Three different atoms in a one-dimensional trap

Atoms A, B and C of masses 1, 2 and 1 move on a continuous line, each in a harmonic trap with ħ = ω = 1. Pairs repel by gδ(x − x′), with g(AB) = 0, g(AC) = 2 and g(BC) = 10. E is the lowest level of odd parity of the internal motion, without the centre of mass's ½.

Bounds are rounded outwards (lower ones down, upper ones up). Gaps come from the printed numbers.

In mass-scaled coordinates this is a plane oscillator, where a pair of reduced mass μ makes a δ line of strength γ = g√μ: 2√(1/2) = 1.4142 for AC and 10√(2/3) = 8.1650 for BC. Each ordering fills a wedge of angle φ, with cos²φ = (2/3) × (1/2)/1² = 1/3 (54.736°) for BAC, cos²φ = (2/3) × (2/3)/2² = 1/9 (70.529°) for ABC and cos²φ = (1/2) × (2/3)/1² = 1/3 (54.736°) for ACB. Free levels are 2, 2, 4, 4, 4, 4, 6, 6, …, and hard cores on all three pairs give 1 + 180°/70.529° in ABC, so 2 ≤ E ≤ 3.553.

In the free states with (1, 0) and (0, 1) quanta along and across AB, √π V = 1.4142 × [[1/3, 0.4714], [0.4714, 2/3]] + 8.1650 × [[1/9, −0.3143], [−0.3143, 8/9]] ≈ [[1.379, −1.900], [−1.900, 8.201]], with eigenvalues 0.886 and 8.694, so first order estimates 2 + 0.886/√π = 2.500.

Weinstein weakens each line by letting it act on only n Hermite modes. With G their free resolvent, each negative eigenvalue of 1/γ + G(ε) is a level lifted above ε. Take ε = 2.24 and the mode x exp(−x²/2), which leaves 0.74 for the motion across. On one line G = Γ(−0.12)/2Γ(0.38) = −1.9340. Between lines whose directions differ by θ, √π G = Σⱼ C(2j, j) 4⁻ʲ cos²ʲ⁻¹θ (cos²θ − 2j sin²θ)/(2j + 2 − ε):
AC and BC, θ = 180° − 54.736°: −√(1/3) × [−1/0.24 − (1/2)/1.76 − (7/24)/3.76 − (55/432)/5.76 − (175/3456)/7.76 + …], so the whole series gives G = 1.4853.
On AC and BC, 1/γ + G = [[0.7071 − 1.9340, 1.4853], [1.4853, 0.1225 − 1.9340]], with eigenvalues −3.03 and −0.0054. Of two free levels under 2.24, none can stay, so E ≥ 2.24. At 2.29, [[−0.815, 1.254], [1.254, −1.400]] lifts one of two, too few.

Rayleigh–Ritz with polynomials in each wedge's polar coordinates gives upper bounds. Gaps are relative to the shift from 2, about 0.245.
n | trial functions | lower | upper | gap | time
1 | 6 | 2.241 | 2.277 | 15% | 50 ms
2 | 18 | 2.2445 | 2.2472 | 1.1% | 70 ms
4 | 60 | 2.24527 | 2.24555 | 0.11% | 90 ms
8 | 126 | 2.245448 | 2.245503 | 0.022% | 0.12 s
16 | 270 | 2.245488 | 2.245500 | 0.0049% | 0.21 s
32 | 432 | 2.2454969 | 2.2454994 | 0.0010% | 0.53 s
So 2.2454969 ≤ E ≤ 2.2454994. Eight modes give 2.000 without AC (whose trial ⟨V⟩ is 0.101) and 2.000 without BC (whose trial ⟨V⟩ is 0.012).

The same methods enclose the other low levels of this symmetry.
level | free | bounds (lower at n = 8) | all cores hard
second | 2 | [3.284249, 3.284307] | 1 + 180°/54.736° ≈ 4.289 in BAC
third | 4 | [4.031910, 4.031913] | 1 + 180°/54.736° ≈ 4.289 in ACB
fourth | 4 | [4.22186, 4.22200] | 3 + 180°/70.529° ≈ 5.552 in ABC
fifth | 4 | [4.996265, 4.996266] | 1 + 360°/70.529° ≈ 6.104 in ABC
sixth | 4 | [5.21254, 5.21277] | 3 + 180°/54.736° ≈ 6.289 in BAC

Scaling all couplings:
g(AC), g(BC) | lower at n = 16 | upper
0.2, 1 | 2.0456548 | 2.0456549
1, 5 | 2.1668421 | 2.1668448
4, 20 | 2.317108 | 2.317143
20, 100 | 2.40692 | 2.40709